Lehmann's bounds on four ¹E′ levels of Li₃⁷⁺ (equilateral triangle, R = 0.8 bohr)

Two electrons move in the continuum around fixed nuclei: Li(1), Li(2) and Li(3) form an equilateral triangle of side R, where R = 0.8. In atomic units Ĥ = h₁ + h₂ + 1/r₁₂, with h = −∇²/2 − 3/r_Li(1) − 3/r_Li(2) − 3/r_Li(3). Energies omit the nuclear repulsion, 3·9/0.8 = 33.75. The point group is D3h, with Li(1) at (0.46, 0, 0), Li(2) at (−0.23, 0.40, 0) and Li(3) at (−0.23, −0.40, 0). In the sector ¹E′ (transforming like x), the levels are E₀ ≤ E₁ ≤ …, with each multiplet counted once. Enclose the lowest few together.

Energy bounds are rounded outwards (lower ones and ρ down, upper ones up), and certified gaps are rounded up. Heights above E₀ and their percentages come from the printed bounds.

The states of h below −2.01 are counted by the eigenvalues above 1 of its Birman–Schwinger kernel. Expanding that in 1950 Sturmians, with a bound on the rest, shows that eigenvalue number 30 is at most 0.955, so there are only 29: 6×a₁′ + 6×e′ + 4×a₂″ + 3×e″ + a₂′. Gaussian orbitals |i⟩ approximate those, and 2×a₁′ + 2×e′ + e″ + a₂″ more allow for correlation. Bounds on their residuals prove h ≥ Σ eᵢ|i⟩⟨i| − 2.01(1 − P), where P projects on all 38. These are the main ones used below, with their radius about the centre of charge and their e:

orbital | √⟨r²⟩ | e
1a₁′ | 0.544 | −13.782
1e′ | 0.705 | −9.727
2e′ | 1.2 | −4.884
3e′ | 1.6 | −4.095
4e′ | 2.4 | −2.667
5e′ | 2.2 | −2.481
6e′ | 2.9 | −2.332

Without repulsion a configuration has its bare energy, the sum of its e. A state with an electron outside P is only known to lie above −13.782 − 2.01 = −15.792, a ceiling on every bound from these orbitals. Bazley's projection restores part of the repulsion: by Cauchy–Schwarz, 1/r₁₂ is at least the operator that is (Q r₁₂ Q)⁻¹ on a set Q of configurations and 0 elsewhere, so that replacement lowers every level.

Alone in Q, a configuration is lifted by 1/⟨r₁₂⟩, which is less than its true ⟨1/r₁₂⟩, while the others stay at their bare energies. The lowest few are:

sector | configuration | bare | ⟨r₁₂⟩ | bare + 1/⟨r₁₂⟩ | ⟨1/r₁₂⟩
¹E′ | 1a₁′ 1e′ | −13.782 − 9.727 = −23.509 | 0.6825 | −22.04 | 1.96
¹E′ | (1e′)² | −9.727 − 9.727 = −19.454 | 0.9124 | −18.36 | 1.47
¹E′ | 1a₁′ 2e′ | −13.782 − 4.884 = −18.666 | 1.214 | −17.84 | 1.07
¹E′ | 1a₁′ 3e′ | −13.782 − 4.095 = −17.877 | 1.613 | −17.26 | 0.816
¹E′ | 1a₁′ 4e′ | −13.782 − 2.667 = −16.449 | 2.313 | −16.02 | 0.577
¹E′ | 1a₁′ 5e′ | −13.782 − 2.481 = −16.263 | 2.114 | −15.79 | 0.544
¹E′ | 1a₁′ 6e′ | −13.782 − 2.332 = −16.114 | 2.820 | −15.76 | 0.475

That projection supplies a ρ ≤ Eₙ. Take the lowest n Ritz functions ψ of K correlated Gaussians, with upper bounds λ and residuals r = (Ĥ − λ)ψ. If their matrix of (Ĥ − x)(Ĥ − ρ) has k negative eigenvalues, then at least k levels lie between x and ρ, so Eₙ₋ₖ > x. That is Lehmann's bound. Even with half its kinetic energy, h is certified to stay above −18.2. So with T the electrons' kinetic energy and any s > 0, Ĥ + c ≥ (T + s)/2 for c = 36.4 + s/2. Dividing the product by Ĥ + c gives a weighted bound, in which (ρ + c)μ takes the place of ‖r‖² when x is near λ, for a certified μ ≥ 2⟨r|(T + s)⁻¹|r⟩. For comparison, "one by one" estimates the gap from applying that to single functions from the top down, each taking as its ρ the better of the result for the level above and Bazley's bound on it.

¹E′ has 8·8 (a₁′⊗e′) + 8·9/2 (e′⊗e′) + 8·1 (e′⊗a₂′) + 5·4 (a₂″⊗e″) + 4·5/2 (e″⊗e″) = 138 configurations. With Q made from the lowest orbitals:

orbitals | size of Q | E₀ ≥ | E₁ ≥ | E₂ ≥ | E₃ ≥ | E₄ ≥
3 | 2 | −22.015 | −18.666 | −18.315 | −17.877 | −16.449
5 | 3 | −22.013 | −18.666 | −18.313 | −17.877 | −16.449
8 | 9 | −21.980 | −18.315 | −17.877 | −17.757 | −16.449
13 | 18 | −21.941 | −18.294 | −17.754 | −17.218 | −16.449
18 | 37 | −21.932 | −18.289 | −17.713 | −17.214 | −16.263
29 | 81 | −21.919 | −18.282 | −17.710 | −17.189 | −15.981
34 | 110 | −21.882 | −18.261 | −17.657 | −17.177 | −15.933
38 | 138 | −21.795 | −18.218 | −17.628 | −17.134 | −15.925

Take n = 4, ρ = −15.925, s = 10 and c = 41.4. In brackets is each Ritz value's gap to its weighted lower bound, with both rounded outwards:

K | λ₀ | λ₁ | λ₂ | λ₃ | seconds
8 | −21.373 (6.750) | −17.802 (8.787) | −16.949 (7.091) | −16.645 (6.640) | 0.8
16 | −21.564 (1.008) | −18.015 (3.520) | −17.343 (3.332) | −17.005 (2.717) | 1.7
32 | −21.655 (0.174) | −18.139 (0.651) | −17.489 (1.001) | −17.073 (1.005) | 4.7
64 | −21.670 (0.032) | −18.164 (0.118) | −17.519 (0.183) | −17.097 (0.222) | 15
128 | −21.6729 (0.0053) | −18.168 (0.021) | −17.523 (0.034) | −17.101 (0.045) | 53
256 | −21.67330 (0.00076) | −18.1692 (0.0027) | −17.5242 (0.0056) | −17.1022 (0.0057) | 200

At K = 256, the certified gaps compare with the estimates from the matrix's diagonal alone:

level | ‖r‖²/(ρ − λ) | unweighted gap | μ(ρ + c)/(ρ − λ) | weighted gap | one by one
E₀ | 2.26/5.74830 ≈ 0.39 | 0.41 | 0.000168·25.475/5.74830 ≈ 0.00074 | 0.00076 | 0.0011
E₁ | 2.42/2.2442 ≈ 1.1 | 1.2 | 0.000225·25.475/2.2442 ≈ 0.0026 | 0.0027 | 0.0086
E₂ | 1.91/1.5992 ≈ 1.2 | 1.2 | 0.000347·25.475/1.5992 ≈ 0.0055 | 0.0056 | 0.020
E₃ | 1.49/1.1772 ≈ 1.3 | 1.3 | 0.000259·25.475/1.1772 ≈ 0.0056 | 0.0057 | 0.0056

level | leading configurations (uncertified) | best enclosure | height above E₀
E₀ | 1a₁′ 1e′ 98% | [−21.67406, −21.67330] | —
E₁ | (1e′)² 76%, 1a₁′ 2e′ 22% | [−18.1719, −18.1692] | [3.50140, 3.50486] (±0.049%)
E₂ | 1a₁′ 2e′ 74%, (1e′)² 21% | [−17.5298, −17.5242] | [4.14350, 4.14986] (±0.077%)
E₃ | 1a₁′ 3e′ 96% | [−17.1079, −17.1022] | [4.56540, 4.57186] (±0.071%)